Contact forces on a line: energy bounds for ABCD with masses 2 : 3 : 1 : 2

Particles on a continuous line, at zero total momentum, have H = Σpᵢ²/2mᵢ − Σgᵢⱼ δ(xᵢ − xⱼ), with ħ = 1, masses m_A = 2, m_B = 3, m_C = 1 and m_D = 2, and couplings g_AB = 2, g_AC = 4, g_AD = 2, g_BC = 3, g_BD = 2 and g_CD = 1. Bound the bottom E of the spectrum of ABCD, and test its stability.

Bounds given as decimals are rounded outwards (lower ones down, upper ones up), and decimal values of ε down. Percentages come from the printed numbers.

Pairs. If the kinetic energy is shared out as Σaᵢⱼpᵢⱼ², with pᵢⱼ conjugate to xᵢ − xⱼ, each attractive pair contributes at least −g²/4a. With μ the reduced mass, the naive a = 1/(6μ) drops the pairs' overall motion, and Hall and Post's a = (mᵢ + mⱼ)/(2μΣm) does not. Their optimized version also mixes spectators' momenta into each pᵢⱼ (particles are numbered alphabetically). Percentages are gaps to the best upper bound, relative to its size.
The attractive pairs AB, AC, AD, BC, BD and CD get a = (5/36, 1/4, 1/6, 2/9, 5/36, 1/4) and E ≥ −36/5 − 16 − 6 − 81/8 − 36/5 − 1 = −1901/40 (92%), or a = (25/96, 9/32, 1/4, 1/3, 25/96, 9/32) and E ≥ −96/25 − 128/9 − 4 − 27/4 − 96/25 − 8/9 ≥ −33.55 (36%). With p₁₂ = (p₁ − p₂)/2 − (1/17)p₄, p₁₃ = (p₁ − p₃)/2 + (5/44)p₂ + (7/44)p₄, p₁₄ = (p₁ − p₄)/2 + (3/44)p₂ + (7/44)p₃, p₂₃ = (p₂ − p₃)/2 + (5/44)p₁ + (9/44)p₄, p₂₄ = (p₂ − p₄)/2 + (1/8)p₁ + (7/40)p₃ and p₃₄ = (p₃ − p₄)/2 − (1/29)p₂, the shares can be a = (0.20955, 0.49748, 0.24757, 0.36009, 0.23300, 0.14071), rounded down, and E ≥ −29.17 (18%).

Orderings. Cut space into the orderings of the particles, and split each contact's g into shares y and y′ for the two orderings that meet there. In one ordering, give the particles numbers u that step up by y from left to right. Completing the squares |∂ᵢΨ + 2mᵢuᵢΨ|², with Σmu shifted to 0, absorbs those shares and leaves the energy ε = −2[Σmu² − (Σmu)²/Σm], so E ≥ min ε. One choice is y = g/2. Another is Barta's, 2mᵢuᵢ = −∂ᵢ ln ψ for ψ = exp(−Σκᵢⱼ|xᵢ − xⱼ|) with κ = μg, and then ε is ψ's local energy. Mirror images are counted together.
Here κ = 12/5 (AB), 8/3 (AC), 2 (AD), 9/4 (BC), 12/5 (BD) and 2/3 (CD).
ordering | ε for y = g/2 | 2mu from ψ | its ε
ABCD | −343/16 | −106/15, −9/4, 17/4, 76/15 | −28.78
ABDC | −191/16 | −106/15, −9/4, 56/15, 67/12 | −32.40
ACBD | −751/16 | −106/15, −1/4, 9/4, 76/15 | −19.78
ACDB | −479/16 | −106/15, −1/4, 4/15, 141/20 | −20.82
ADBC | −311/16 | −106/15, −16/15, 51/20, 67/12 | −29.44
ADCB | −375/16 | −106/15, −16/15, 13/12, 141/20 | −21.64
BACD | −35 | −141/20, −34/15, 17/4, 76/15 | −25.02
BADC | −231/16 | −141/20, −34/15, 56/15, 67/12 | −28.64
BCAD | −927/16 | −141/20, −13/12, 46/15, 76/15 | −17.64
BDAC | −27 | −141/20, −4/15, 26/15, 67/12 | −24.64
CABD | −95/4 | −67/12, −26/15, 9/4, 76/15 | −23.60
CBAD | −311/16 | −67/12, −51/20, 46/15, 76/15 | −25.44
Halving is limited by BCAD, where u = (0, 3/2, 7/2, 9/2) and E ≥ −2[269/4 − (35/2)²/8] = −927/16 (134%). Barta's choice is limited by ABDC, and gives E ≥ −32.40 (31%).

Best shares. Maximizing min ε, with y + y′ ≥ g at each contact, is a convex problem, whose solution is rounded here. The last column compares its multipliers with the orderings' probabilities in the best one-term trial state, each rounded so that they add up to 1.
ordering | y | ε | probability
ABCD | 1.266, 2.194, −0.532 | −24.86 | 0.081 / 0.078
ABDC | 1.231, 1.193, 1.532 | −24.86 | 0.088 / 0.076
ACBD | 1.665, 0.806, 0.88 | −24.85 | 0.084 / 0.092
ACDB | 1.809, 0.281, 1.12 | −24.86 | 0.061 / 0.066
ADBC | 1.303, 0.807, 2.011 | −24.85 | 0.092 / 0.082
ADCB | 1.454, 0.719, 0.989 | −24.85 | 0.057 / 0.060
BACD | 0.734, 2.446, −0.61 | −24.85 | 0.073 / 0.074
BADC | 0.769, 1.31, 1.61 | −24.86 | 0.078 / 0.073
BCAD | 0.784, 1.554, 0.546 | −24.85 | 0.070 / 0.081
BDAC | 1.052, 0.69, 2.191 | −24.84 | 0.088 / 0.086
CABD | 2.335, 0.871, 0.948 | −24.86 | 0.118 / 0.121
CBAD | 2.216, 1.129, 0.697 | −24.85 | 0.110 / 0.111
So E ≥ −24.86, and with six decimals in y, E ≥ −24.850 (0.37%, 0.08 s).

Upper bounds. The state exp(−Σ c × gap between neighbours) is continuous if each rate c depends only on the two groups that the gap separates, and an ordering then has weight Π1/c, as does its mirror image.
Barta's ψ has c = 106/15 (A|BCD), 141/20 (B|ACD), 67/12 (C|ABD), 76/15 (D|ABC), 559/60 (AB|CD), 439/60 (AC|BD) and 122/15 (AD|BC), and the weighted mean of its unrounded ε gives E ≤ −24.59. Rates (7.1, 7.4, 5.4, 5.3, 9.1, 7.7, 8.4) give −24.697, and a sum of six such terms gives −24.758 (8.0 s).

Result. The same method bounds the fragments, whose energies are the break-up thresholds. For the whole cluster, −24.850 ≤ E ≤ −24.758. The thresholds obey E(ABC) ≥ −14.964, E(ACD) ≥ −9.090, E(ABD) ≥ −9.066 and E(BD) + E(AC) ≥ −7.734, and the rest are no lower than the last, so ABCD is stable by at least 9.7.